Seven quantum particles joined as a network of 15 bonds: bounds from springs

Seven distinguishable particles of mass 1 move in the three-dimensional continuum at zero total momentum. They are bonded along 13, 17, 24, 25, 26, 27, 34, 35, 36, 45, 46, 47, 56, 57, 67, and H = Σpᵢ²/2mᵢ + Σ_bonds v(r), with ħ = 1. Bound the ground-state energy E for v = ln r and v = r.

Bounds are rounded outwards (lower ones down, upper ones up), and the constants in their formulas in the safe direction. Percentages come from the printed numbers.

If the kinetic energy is at least Σap², with each p conjugate to its bond, then E is at least the sum of the lowest levels e(a) of ap² + v. The naive split divides each particle's 1/2m equally among its bonds. Any springs kr²/2 on the bonds give a split that wastes nothing: if their ground state has ⟨r²⟩ = (3/2)D on a bond, then a = kD²/2 and p = Σₗ⟨rₗ·r⟩pₗ/⟨r²⟩ (optimized Hall–Post). In the tables D, a and e are rounded down in turn, and sums count each bond of a row. For k = 1 the normal modes' z = ω² solve (z − 6)²(z⁴ − 18z³ + 115z² − 304z + 273) = 0, and are 1.90, 3.88, 5.51, 6, 6, 6.70, so Σω = ΣD ≈ 13.2.
bonds | naive a | D | a
13 | 1/4 + 1/8 = 3/8 | 1.080188 | 0.583403
17 | 1/4 + 1/10 = 7/20 | 1.062850 | 0.564825
24, 25, 26 | 1/8 + 1/10 = 9/40 | 0.862968 | 0.372356
27 | 1/8 + 1/10 = 9/40 | 0.868066 | 0.376769
34, 35, 36 | 1/8 + 1/10 = 9/40 | 0.881905 | 0.388878
45, 46, 56 | 1/10 + 1/10 = 1/5 | 0.816496 | 0.333332
47, 57, 67 | 1/10 + 1/10 = 1/5 | 0.830134 | 0.344561

For v = ln r, scaling gives e(a) ≥ 1.04433 + (ln a)/2. The best springs obey k ∝ 1/D, solved by iteration (0.08 s) and rounded.
bond | naive e | e at k = 1 | tuned k | D | a | e
13 | 0.5539 | 0.7748 | 0.64 | 1.30291 | 0.54322 | 0.7392
17 | 0.5194 | 0.7587 | 0.65 | 1.27295 | 0.52663 | 0.7237
24 (×3) | 0.2985 | 0.5503 | 0.93 | 0.89006 | 0.36837 | 0.5449
27 | 0.2985 | 0.5562 | 0.92 | 0.90366 | 0.37563 | 0.5547
34 (×3) | 0.2985 | 0.5720 | 0.89 | 0.93431 | 0.38845 | 0.5715
45 (×3) | 0.2396 | 0.4950 | 1 | 0.83117 | 0.34542 | 0.5128
47 (×3) | 0.2396 | 0.5115 | 0.97 | 0.85620 | 0.35554 | 0.5272
Summing over bonds gives E ≥ 4.6004 (naive), 8.4761 (k = 1) and 8.4868 (tuned k). Parabolas α + 0.645 kr²/2 that touch v lie above it, so envelope theory gives Σα + (3/2)Σω ≤ −3.4016 + 18.6835 × √0.645, and E ≤ 11.6035. A Gaussian with variances sD has ⟨H⟩ ≤ 4.6709/s + 7.5 ln s + 4.8878, so E ≤ 8.8362 at s = 0.623. Write it as exp(−ρ²/4s). Any function of this hyperradius ρ sees at most −1.0380∇² + 15 ln ρ − 16.365 in 18 dimensions, the operator that reproduces those terms, so E ≤ 8.7679.
Thus 8.4868 ≤ E ≤ 8.7679. Relative to ⟨T⟩ = 7.5, the three splits fall short by 56%, 3.9% and 3.7%, and the envelope misses by 38%. Tuning the springs closes 4% of the gap left at k = 1.

For v = r, scaling gives e(a) ≥ 2.3381 a^(1/3). The best springs obey k ∝ 1/√D, solved by iteration (0.06 s) and rounded.
bond | naive e | e at k = 1 | tuned k | D | a | e
13 | 1.686 | 1.95367 | 0.84 | 1.161984 | 0.567086 | 1.93529
17 | 1.647 | 1.93271 | 0.85 | 1.138383 | 0.550764 | 1.91654
24 (×3) | 1.422 | 1.68208 | 0.97 | 0.874015 | 0.370492 | 1.67927
27 | 1.422 | 1.68870 | 0.97 | 0.881691 | 0.377028 | 1.68909
34 (×3) | 1.422 | 1.70660 | 0.95 | 0.903893 | 0.388085 | 1.70544
45 (×3) | 1.367 | 1.62114 | 1 | 0.822690 | 0.338409 | 1.62933
47 (×3) | 1.367 | 1.63914 | 0.99 | 0.840220 | 0.349454 | 1.64687
Summing over bonds gives E ≥ 21.489 (naive), 25.52196 (k = 1) and 25.52365 (tuned k). Parabolas α + 0.87 kr²/2 that touch v lie above it, so envelope theory gives Σα + (3/2)Σω ≤ 9.011 + 19.323 × √0.87, and E ≤ 27.035. A Gaussian with variances sD has ⟨H⟩ ≤ 4.83073/s + 22.6787 √s, so E ≤ 25.597 at s = 0.566. Functions of its hyperradius see at most −1.07350∇² + 5.42015 ρ in 18 dimensions, so E ≤ 25.581.
Thus 25.52365 ≤ E ≤ 25.581. Relative to the best upper bound, the three splits fall short by 16%, 0.23% and 0.22%, and the envelope misses by 5.7%. Tuning the springs closes 3% of the gap left at k = 1.